Charge transfer with four strictly correlated electrons on 10 sites of a simple cubic lattice

A finite lattice model has four electrons, at most one per site. The sites are A (0,0,0), B (1,0,0), C (3,0,0), D (4,0,0), E (4,1,0), F (3,0,1), G (4,0,1), H (3,1,1), J (4,1,1), K (4,1,2). The Coulomb pair energy 60/r is rounded to w = 60, 42, 35, 30, 27, 24, 20, 19, 18, 16, 15, 15, 14, 13 at squared distances r² = 1, 2, 3, 4, 5, 6, 9, 10, 11, 14, 16, 17, 18, 21. For 0 ≤ x ≤ 0.6 the mean occupations are ρ = A x, B 0.1 + x, C 0.7 − x, D 0.4, E 0.4, F 0.7 − x, G 0.6 − x, H 0.5, J 0.4, K 0.2 + x. A plan is a mixture of configurations (lists of occupied sites) with these means, and V(x) is the least mean repulsion of any plan.

The pair energies are
   B  C  D  E  F  G  H  J  K
A 60 20 15 15 19 15 18 14 13
B    30 20 19 27 19 24 18 16
C       60 42 60 42 42 35 24
D          60 42 60 35 42 27
E             35 42 42 60 30
F                60 60 42 35
G                   42 60 42
H                      60 42
J                         60

Lower bounds. For a potential u on the sites, let c be the least of repulsion minus summed u over the 210 configurations. Averaging over a plan gives V(x) ≥ c + Σ u_i ρ_i(x), a line of slope u_A + u_B + u_K − u_C − u_F − u_G. Each u below is optimal at the stated x, and a configuration that attains c is in brackets.
1. At x = 0, u = (0, 17, 107, 97, 78, 132, 115, 103, 96, 60) has c = 174 − 325 = −151 (ADFJ) and Σuρ = 409.9 − 277x, so V ≥ 258.9 − 277x.
2. At x = 0.6, u = (1, 15, 0, 3, 12, 14, 20, 26, 45, 15) has c = 169 − 64 = 105 (ABDJ) and Σuρ = 63.3 − 3x, so V ≥ 168.3 − 3x.
3. Lines 1 and 2 cross at x ≈ 0.33, where u = (0, 17, 71, 65, 69, 75, 81, 81, 94, 61) has c = 186 − 246 = −60 (ACGJ) and Σuρ = 296.4 − 149x, so V ≥ 236.4 − 149x.
4. Lines 1 and 3 cross at x ≈ 0.18, where u = (0, 17, 81, 65, 73, 103, 85, 99, 92, 55) has c = 190 − 276 = −86 (ACFJ) and Σuρ = 334 − 197x, so V ≥ 248 − 197x.
5. Lines 2 and 3 cross at x ≈ 0.47, where u = (0, 15, 17, 15, 23, 20, 26, 30, 45, 10) has c = 169 − 75 = 94 (ABDJ) and Σuρ = 93.2 − 38x, so V ≥ 187.2 − 38x.
6. Lines 1 and 4 cross at x ≈ 0.14, where u = (0, 17, 89, 73, 76, 118, 95, 107, 98, 58) has c = 190 − 305 = −115 (ACFJ) and Σuρ = 367.5 − 227x, so V ≥ 252.5 − 227x.
7. Lines 3 and 4 cross at x ≈ 0.24, where u = (0, 17, 81, 65, 73, 89, 85, 85, 92, 55) has c = 190 − 262 = −72 (ACFJ) and Σuρ = 317.2 − 183x, so V ≥ 245.2 − 183x.
8. Lines 3 and 5 cross at x ≈ 0.44, where u = (0, 15, 65, 63, 71, 68, 74, 78, 93, 58) has c = 144 − 194 = −50 (ACEK) and Σuρ = 280.4 − 134x, so V ≥ 230.4 − 134x.
9. Lines 2 and 5 cross at x = 0.54, where u = (0, 15, 10, 8, 17, 19, 25, 30, 45, 10) has c = 169 − 68 = 101 (ABDJ) and Σuρ = 81.8 − 29x, so V ≥ 182.8 − 29x.
10. Lines 1 and 6 cross at x ≈ 0.13, where u = (0, 17, 103, 89, 78, 132, 111, 107, 100, 60) has c = 174 − 321 = −147 (ADFJ) and Σuρ = 405.1 − 269x, so V ≥ 258.1 − 269x.
11. Lines 3 and 7 cross at x ≈ 0.26, where u = (0, 17, 74, 65, 66, 75, 78, 78, 85, 55) has c = 144 − 195 = −51 (ACEK) and Σuρ = 289.2 − 155x, so V ≥ 238.2 − 155x.
12. Lines 5 and 9 cross at x ≈ 0.49, where u = (0, 15, 16, 14, 23, 19, 25, 30, 45, 10) has c = 169 − 74 = 95 (ABDJ) and Σuρ = 90.8 − 35x, so V ≥ 185.8 − 35x.
13. Lines 2 and 9 cross at x ≈ 0.56, where u = (0, 14, 3, 6, 15, 17, 23, 29, 48, 14) has c = 169 − 68 = 101 (ABDJ) and Σuρ = 74.1 − 15x, so V ≥ 175.1 − 15x.

Upper bounds. At both ends, and wherever the highest line changes, a plan attains it:
x = 0: 0.3 CEGH + 0.2 CFGJ + 0.2 DFHK + 0.1 BDFJ + 0.1 CDFJ + 0.1 CEFG costs 0.3·252 + 0.2·299 + 0.2·241 + 0.1·191 + 0.1·281 + 0.1·281 = 258.9.
Lines 1 and 10, x = 0.8/8 = 0.1: 0.3 CEGH + 0.2 BDFJ + 0.1 ADFJ + 0.1 CEFK + 0.1 CFGJ + 0.1 CGHK + 0.1 DFHK costs 0.3·252 + 0.2·191 + 0.1·174 + 0.1·226 + 0.1·299 + 0.1·234 + 0.1·241 = 231.2.
Lines 10 and 6, x = 5.6/42 = 2/15: 7/30 BDFJ + 7/30 CEGH + 0.2 CGHK + 2/15 ADFJ + 2/15 CEFK + 1/30 DFHJ + 1/30 EFGH costs (7/30)·191 + (7/30)·252 + 0.2·234 + (2/15)·174 + (2/15)·226 + (1/30)·281 + (1/30)·281 = 6667/30.
Lines 6 and 4, x = 4.5/30 = 0.15: 0.25 BDFJ + 0.25 CEGH + 0.2 CGHK + 0.15 ADFJ + 0.1 CEFK + 0.05 EFHK costs 0.25·191 + 0.25·252 + 0.2·234 + 0.15·174 + 0.1·226 + 0.05·244 = 218.45.
Lines 4 and 7, x = 2.8/14 = 0.2: 0.2 ADFJ + 0.2 BDFJ + 0.2 CEGH + 0.2 CGHK + 0.1 BEFK + 0.1 CEHK costs 0.2·174 + 0.2·191 + 0.2·252 + 0.2·234 + 0.1·162 + 0.1·222 = 208.6.
Lines 7 and 11, x = 7/28 = 0.25: 0.2 ADFJ + 0.2 BDFJ + 0.2 CEHK + 0.15 CGHK + 0.1 BEGH + 0.05 ACGH + 0.05 BEFK + 0.05 CEGK costs 0.2·174 + 0.2·191 + 0.2·222 + 0.15·234 + 0.1·188 + 0.05·179 + 0.05·162 + 0.05·222 = 199.45.
Lines 11 and 3, x = 1.8/6 = 0.3: 0.2 ADFJ + 0.2 CEHK + 0.1 ACGJ + 0.1 BDFJ + 0.1 BDHK + 0.1 BEFK + 0.1 BEGH + 0.1 CGHK costs 0.2·174 + 0.2·222 + 0.1·186 + 0.1·191 + 0.1·164 + 0.1·162 + 0.1·188 + 0.1·234 = 191.7.
Lines 3 and 8, x = 6/15 = 0.4: 0.2 ACJK + 0.2 ADFJ + 0.2 BDHK + 0.2 BEGH + 0.1 BEFK + 0.1 CEHK costs 0.2·166 + 0.2·174 + 0.2·164 + 0.2·188 + 0.1·162 + 0.1·222 = 176.8.
Lines 8 and 5, x = 43.2/96 = 0.45: 0.2 ACJK + 0.2 BDHK + 0.15 AEFK + 0.15 BDHJ + 0.15 BEGH + 0.05 ACEK + 0.05 ADFJ + 0.05 BEFK costs 0.2·166 + 0.2·164 + 0.15·147 + 0.15·199 + 0.15·188 + 0.05·144 + 0.05·174 + 0.05·162 = 170.1.
Lines 5 and 12, x = 1.4/3 = 7/15: 0.2 ACJK + 0.2 AEFK + 0.2 BDHK + 1/6 BDHJ + 2/15 BEGH + 1/30 ABDJ + 1/30 ACEK + 1/30 BEFK costs 0.2·166 + 0.2·147 + 0.2·164 + (1/6)·199 + (2/15)·188 + (1/30)·169 + (1/30)·144 + (1/30)·162 = 2542/15.
Lines 12 and 9, x = 3/6 = 0.5: 0.2 ACJK + 0.2 AEFK + 0.2 BDHK + 0.1 ABDJ + 0.1 BDHJ + 0.1 BEGH + 0.1 BEHK costs 0.2·166 + 0.2·147 + 0.2·164 + 0.1·169 + 0.1·199 + 0.1·188 + 0.1·173 = 168.3.
Lines 9 and 13, x = 7.7/14 = 0.55: 0.25 BEHK + 0.2 BDHK + 0.15 ABDJ + 0.15 ACJK + 0.15 AEFK + 0.05 ABGJ + 0.05 ADHJ costs 0.25·173 + 0.2·164 + 0.15·169 + 0.15·166 + 0.15·147 + 0.05·186 + 0.05·184 = 166.85.
Lines 13 and 2, x = 6.8/12 = 17/30: 0.3 BEHK + 1/6 ABDJ + 2/15 ACJK + 0.1 ADHK + 0.1 AEFK + 0.1 BDHK + 1/30 ABFJ + 1/30 ABGJ + 1/30 BDJK costs 0.3·173 + (1/6)·169 + (2/15)·166 + 0.1·150 + 0.1·147 + 0.1·164 + (1/30)·180 + (1/30)·186 + (1/30)·183 = 166.6.
x = 0.6: 0.3 BEHK + 0.2 ABDJ + 0.1 ABJK + 0.1 ACJK + 0.1 ADHK + 0.1 AEFK + 0.1 BDHK costs 0.3·173 + 0.2·169 + 0.1·181 + 0.1·166 + 0.1·150 + 0.1·147 + 0.1·164 = 166.5.
Mixing neighbouring plans attains it in between, so V is exact throughout. Its greatest sag below its end-to-end chord is 21, and relative to that the largest gap was 94% with 2 lines, 15% with 3, 12% with 4, 3.1% with 5 to 7, 2.2% with 8, 1.2% with 9 or 10 and 0.51% with 11 or 12.

At a kink two potentials are optimal, so their difference stops a combination of counts n from fluctuating:
x | slope | in every optimal plan
0.1 | −277 → −269 | n(HJ) − n(CG) − 2n(D) = −1, and also n(CD) = 1
2/15 | −269 → −227 | n(ABH) − 6n(CF) − 7n(DG) = −12, and also n(CDFG) = 2
0.15 | −227 → −197 | 8n(AB) + 5n(EK) + 2n(J) − 2n(G) − 7n(F) = 3, and also n(FG) = 1
0.2 | −197 → −183 | n(FH) = 1
0.25 | −183 → −155 | n(ABDK) − n(F) = 1
0.3 | −155 → −149 | 3n(J) + 2n(K) + n(EGH) − n(C) = 3
0.4 | −149 → −134 | 9n(E) + 7n(A) + 6n(J) + 5n(BD) + 4n(HK) + n(C) = 18, and also n(ABCDE) = 2
0.45 | −134 → −38 | n(AB) = 1
7/15 | −38 → −35 | n(CDFG) = 1
0.5 | −35 → −29 | n(CDE) = 1
0.55 | −29 → −15 | 6n(K) + 5n(J) + 2n(A) + n(BH) − 5n(C) = 8
17/30 | −15 → −3 | n(ABK) = 2
For any bias b between −134 and −38, V(x) − bx is least at x = 0.45.